The fourth gap of the optical superlattice −8 cos 6x + 5 cos 8x − 12 cos 10x

An atom on the infinite line has H = −d²/dx² + V with V = −8 cos 6x + 5 cos 8x − 12 cos 10x, of period π, in recoil units. Bound the gap between bands 4 and 5.

Bounds are rounded outwards (lower ones down, upper ones up). Percentages, and bounds on the gap for this V, come from the printed numbers.

V is even, so by Floquet theory gap n lies between the levels aₙ and bₙ that grow out of cos nx and sin nx. Here they are a₄ and b₄, of period π. Subdividing the period proves V ≥ v = −20.1, against −25 from the amplitudes alone.

a₄ is the third level among 1, cos 2x, cos 4x, …, where
V × 1 = −8 cos 6x + 5 cos 8x − 12 cos 10x
V cos 2x = −4 cos 4x + 2.5 cos 6x − 10 cos 8x + 2.5 cos 10x − 6 cos 12x
V cos 4x = −4 cos 2x + 2.5 cos 4x − 6 cos 6x − 4 cos 10x + 2.5 cos 12x − 6 cos 14x
V cos 6x = −4 + 2.5 cos 2x − 6 cos 4x − 4 cos 12x + 2.5 cos 14x − 6 cos 16x
V cos 8x = 2.5 − 10 cos 2x − 4 cos 14x + 2.5 cos 16x − 6 cos 18x
Twice the mean of f(H − E)g, for f and g up to cos 8x, is the matrix

  [−2E, 0, 0, −8, 5]
  [0, 4 − E, −4, 2.5, −10]
  [0, −4, 18.5 − E, −6, 0]
  [−8, 2.5, −6, 36 − E, 0]
  [5, −10, 0, 0, 64 − E]

At E = 17.44 its pivots in Gaussian elimination (exact in sign) are −34.9, −13.4, 2.25, 0.650 and −3.00. As three are negative, min–max gives a₄ < 17.44. On the omitted waves H − E ≥ q² + v − E, where q ≥ 10 is the wave number. So the Schur complement is at least the matrix minus Σ uuᵀ/(q² + v − E), with u each wave's column of couplings. For the lower bound take E = 17.06:

omitted | u | denominator
cos 10x | (−12, 2.5, −4, 0, 0) | 100 − 20.1 − 17.06 = 62.84
cos 12x | (0, −6, 2.5, −4, 0) | 144 − 20.1 − 17.06 = 106.84
cos 14x | (0, 0, −6, 2.5, −4) | 196 − 20.1 − 17.06 = 158.84
cos 16x | (0, 0, 0, −6, 2.5) | 256 − 20.1 − 17.06 = 218.84
cos 18x | (0, 0, 0, 0, −6) | 324 − 20.1 − 17.06 = 286.84

The entries that change are
(1, 1): −34.12 − 144/62.84 ≈ −36.41153
(1, 2): 0 + 30/62.84 ≈ 0.47740
(1, 3): 0 − 48/62.84 ≈ −0.76384
(2, 2): −13.06 − 6.25/62.84 − 36/106.84 ≈ −13.49641
(2, 3): −4 + 10/62.84 + 15/106.84 ≈ −3.70047
(2, 4): 2.5 − 24/106.84 ≈ 2.27537
(3, 3): 1.44 − 16/62.84 − 6.25/106.84 − 36/158.84 ≈ 0.90024
(3, 4): −6 + 10/106.84 + 15/158.84 ≈ −5.81197
(3, 5): 0 − 24/158.84 ≈ −0.15110
(4, 4): 18.94 − 16/106.84 − 6.25/158.84 − 36/218.84 ≈ 18.58639
(4, 5): 0 + 10/158.84 + 15/218.84 ≈ 0.13150
(5, 5): 46.94 − 16/158.84 − 6.25/218.84 − 36/286.84 ≈ 46.68520

The pivots become −36.4, −13.5, 1.94, 0.582 and 1.17. As only two are negative, a₄ ≥ 17.06.

b₄ is the second level among sin 2x, sin 4x, sin 6x, …, where
V sin 2x = 4 sin 4x − 2.5 sin 6x + 2 sin 8x + 2.5 sin 10x − 6 sin 12x
V sin 4x = 4 sin 2x − 2.5 sin 4x + 6 sin 6x − 4 sin 10x + 2.5 sin 12x − 6 sin 14x
V sin 6x = −2.5 sin 2x + 6 sin 4x − 4 sin 12x + 2.5 sin 14x − 6 sin 16x
V sin 8x = 2 sin 2x − 4 sin 14x + 2.5 sin 16x − 6 sin 18x
V sin 10x = 2.5 sin 2x − 4 sin 4x − 4 sin 16x + 2.5 sin 18x − 6 sin 20x
Up to sin 10x the matrix is

  [4 − E, 4, −2.5, 2, 2.5]
  [4, 13.5 − E, 6, 0, −4]
  [−2.5, 6, 36 − E, 0, 0]
  [2, 0, 0, 64 − E, 0]
  [2.5, −4, 0, 0, 100 − E]

At E = 13.91 its pivots are −9.91, 1.20, 2.04, 42.7 and −2.77. As two are negative, b₄ < 13.91. For the lower bound take E = 13.69:

omitted | u | denominator
sin 12x | (−6, 2.5, −4, 0, 0) | 144 − 20.1 − 13.69 = 110.21
sin 14x | (0, −6, 2.5, −4, 0) | 196 − 20.1 − 13.69 = 162.21
sin 16x | (0, 0, −6, 2.5, −4) | 256 − 20.1 − 13.69 = 222.21
sin 18x | (0, 0, 0, −6, 2.5) | 324 − 20.1 − 13.69 = 290.21
sin 20x | (0, 0, 0, 0, −6) | 400 − 20.1 − 13.69 = 366.21

The entries that change are
(1, 1): −9.69 − 36/110.21 ≈ −10.01665
(1, 2): 4 + 15/110.21 ≈ 4.13610
(1, 3): −2.5 − 24/110.21 ≈ −2.71777
(2, 2): −0.19 − 6.25/110.21 − 36/162.21 ≈ −0.46864
(2, 3): 6 + 10/110.21 + 15/162.21 ≈ 6.18321
(2, 4): 0 − 24/162.21 ≈ −0.14796
(3, 3): 22.31 − 16/110.21 − 6.25/162.21 − 36/222.21 ≈ 21.96428
(3, 4): 0 + 10/162.21 + 15/222.21 ≈ 0.12915
(3, 5): 0 − 24/222.21 ≈ −0.10801
(4, 4): 50.31 − 16/162.21 − 6.25/222.21 − 36/290.21 ≈ 50.05919
(4, 5): 0 + 10/222.21 + 15/290.21 ≈ 0.09669
(5, 5): 86.31 − 16/222.21 − 6.25/290.21 − 36/366.21 ≈ 86.11816

The pivots become −10.0, 1.24, 2.03, 45.1 and 7.63. As only one is negative, b₄ ≥ 13.69.

So 3.15 ≤ a₄ − b₄ ≤ 3.75. With other numbers of waves in each sector:

waves | b₄ | a₄ | uncertainty/gap | time
3 | [13.66, 14.00] | [12.4, 19.6] | 222% | 2 ms
4 | [13.67, 13.99] | [17.02, 17.50] | 24% | 2 ms
5 | [13.69, 13.91] | [17.06, 17.44] | 18% | 2 ms
6 | [13.69, 13.91] | [17.09, 17.31] | 13% | 2 ms
7 | [13.7192, 13.7244] | [17.10, 17.27] | 5.1% | 2 ms
8 | [13.71960, 13.72007] | [17.120, 17.139] | 0.57% | 3 ms
9 | [13.71961, 13.71998] | [17.12232, 17.12326] | 0.038% | 3 ms
10 | [13.71962, 13.71974] | [17.12235, 17.12286] | 0.019% | 2 ms
11 | [13.719628, 13.719701] | [17.122372, 17.122460] | 0.0047% | 3 ms
12 | [13.71963061, 13.71963142] | [17.122374, 17.122414] | 0.0012% | 3 ms
13 | [13.71963063, 13.71963076] | [17.1223755, 17.1223806] | 0.00015% | 2 ms

The gap therefore lies in [3.40274474, 3.40274997]. Against a₄ ≈ 17.1224, the upper bound from five waves, 17.4367, is 0.3143 too high and the lower one, 17.0610, is 0.0614 too low. Using the smallest denominator throughout would leave it 0.3515 too low. Aronszajn's projection of V − v on the same waves leaves it 0.0422 too low.

Perturbatively, a₄ − b₄ is about twice the amplitude for scattering from wave number −4 to 4. Keeping only forward steps:
−4 → 4: 2.5
Twice that is about 5.00, which is 1.47 times the true value.

Changing one amplitude:

amplitude of cos 10x | a₄ − b₄
12 | [5.31, 5.32]
0 | [4.44, 4.45]
−6 | [3.92, 3.93]
−12 | [3.40, 3.41]
−24 | [2.48, 2.49]
−36 | [1.74, 1.75]